Model of an ion on a combination sideband and a blue sideband: which of two sectors lies lower

A doublet (σz = ±1, σ₊ = σ₋† = |↑⟩⟨↓|) couples to untruncated oscillators a and b. In units of a's quantum,
H = a†a + 1.5b†b + 2.5σz + 0.1(abσ₊ + a†b†σ₋) + (a†σ₊ + aσ₋).
E₁ is the lowest energy among the states that H connects to |0,0,↑⟩ (no quanta in a, none in b), and E₂ the same for |0,1,↓⟩. Enclose E₂ − E₁.

Bounds are rounded outwards (lower ones down, upper ones up), and pivots are rounded down. Gaps come from the printed numbers.

First sector. aσ₋ annihilates |0,0,↑⟩, and a†b†σ₋ and a†σ₊ alternately generate |0,0,↑⟩, |1,1,↓⟩, |2,1,↑⟩, |3,2,↓⟩, |4,2,↑⟩, …. In this chain d(n) = ⟨n|H|n⟩ and β(n) = ⟨n−1|H|n⟩², counting sites from 0.
|2j,j,↑⟩: d(2j) = 2j + 1.5j + 2.5 = 3.5j + 2.5, β(2j) = 2j.
|2j+1,j+1,↓⟩: d(2j+1) = (2j+1) + 1.5(j+1) − 2.5 = 3.5j, β(2j+1) = 0.01(2j+1)(j+1).
Thus d = 2.5, 0, 6, 3.5, 9.5, 7, 13, 10.5, … and β = 0, 0.01, 2, 0.06, 4, 0.15, 6, 0.28, ….

Second sector. abσ₊ annihilates |0,1,↓⟩, and a†σ₊ and a†b†σ₋ alternately generate |0,1,↓⟩, |1,1,↑⟩, |2,2,↓⟩, |3,2,↑⟩, |4,3,↓⟩, ….
|2j,j+1,↓⟩: d(2j) = 2j + 1.5(j+1) − 2.5 = 3.5j − 1, β(2j) = 0.01(j+1)(2j).
|2j+1,j+1,↑⟩: d(2j+1) = (2j+1) + 1.5(j+1) + 2.5 = 3.5j + 5, β(2j+1) = 2j+1.
Thus d = −1, 5, 2.5, 8.5, 6, 12, 9.5, 15.5, … and β = 0, 1, 0.04, 3, 0.12, 5, 0.24, 7, ….

In the second sector, ψ = (20, −3) has Σψ² = 409 and Σdψ² = −400 + 45 = −355, and the links subtract 2(60√1) ≥ 120, so ⟨H⟩ ≤ (−355 − 120)/409 ≤ −1.161. For any weight q > 0, a link can lower the energy by at most qψ(n)² + (β/q)ψ(n−1)², by a completed square. So H ≥ diag R, with R(n) = d(n) − q(n) − β(n+1)/q(n+1) and q(0) = 0. In the first sector, q(2j) = 1.6(2j) and q(2j+1) = 2j+1 give
R(2j) = 3.5j + 2.5 − 1.6(2j) − 0.01(j+1) = 0.29j + 2.49,
R(2j+1) = 3.5j − (2j+1) − 0.625 = 1.5j − 1.625.
Beyond site 3, R(n) ≥ R(5) = 1.375 ≥ x = −0.322, so there the pivots of H − x, eliminated inwards by p(n) = d(n) − x − β(n+1)/p(n+1), are at least q(n). From q(4) = 6.4, rounding down:
p(3): 3.822 − 4/6.4 → 3.197
p(2): 6.322 − 0.06/3.197 → 6.303
p(1): 0.322 − 2/6.303 → 0.004
p(0): 2.822 − 0.01/0.004 → 0.322
All are positive, so E₁ ≥ −0.322 > −1.161 ≥ E₂.

Conversely, for E₁, ψ = (2, −50, 11, −1) has Σψ² = 2626 and Σdψ² = 10 + 726 + 3.5 = 739.5, and the links subtract 2(100√0.01 + 550√2 + 11√0.06) ≥ 1581, so ⟨H⟩ ≤ (739.5 − 1581)/2626 ≤ −0.32. For E₂, q(2j) = 1.25(j+1) and q(2j+1) = 1.25(2j+1) give, for n ≥ 1,
R(2j) = 3.5j − 1 − 1.25(j+1) − 0.8 = 2.25j − 3.05,
R(2j+1) = 3.5j + 5 − 1.25(2j+1) − 0.008(2j+2) = 0.984j + 3.734.
Beyond site 3, R(n) ≥ R(4) = 1.45 ≥ x = −1.164, and from q(4) = 3.75:
p(3): 9.664 − 0.12/3.75 → 9.632
p(2): 3.664 − 3/9.632 → 3.352
p(1): 6.164 − 0.04/3.352 → 6.152
p(0): 0.164 − 1/6.152 → 0.001
Hence 0.839 ≤ E₁ − E₂ ≤ −0.32 + 1.164 = 0.844.

With more digits, and the two gaps' sum relative to the splitting of about 0.842:
last site kept | E₁ | E₂ | both gaps/splitting | decided | time
1 | [−0.63, 0.00] | [−1.16269, −1.16227] | 0.75 | yes | 5 ms
2 | [−0.32096, −0.32000] | [−1.162637, −1.162558] | 0.0012 | yes | 8 ms
3 | [−0.32090, −0.32075] | [−1.162584495, −1.162584399] | 1.8e-4 | yes | 7 ms
4 | [−0.32084129, −0.32084097] | [−1.1625844554, −1.1625844491] | 3.9e-7 | yes | 8 ms
So −0.84174349 ≤ E₂ − E₁ ≤ −0.84174315 from the last row, against −1 without the coupling. The last row's upper states have ⟨a†a⟩ ≈ 1.05, ⟨b†b⟩ ≈ 0.999 and ⟨σz⟩ ≈ −0.902, against ⟨a†a⟩ ≈ 0.0259, ⟨b†b⟩ ≈ 1.00 and ⟨σz⟩ ≈ −0.948 (uncertified).

With the couplings scaled by λ:
λ | E₂ − E₁
0.25 | [−0.990, −0.989]
0.5 | [−0.959, −0.958]
0.75 | [−0.909, −0.908]
1 | [−0.842, −0.841]
1.25 | [−0.762, −0.761]
1.5 | [−0.672, −0.671]
2 | [−0.468, −0.467]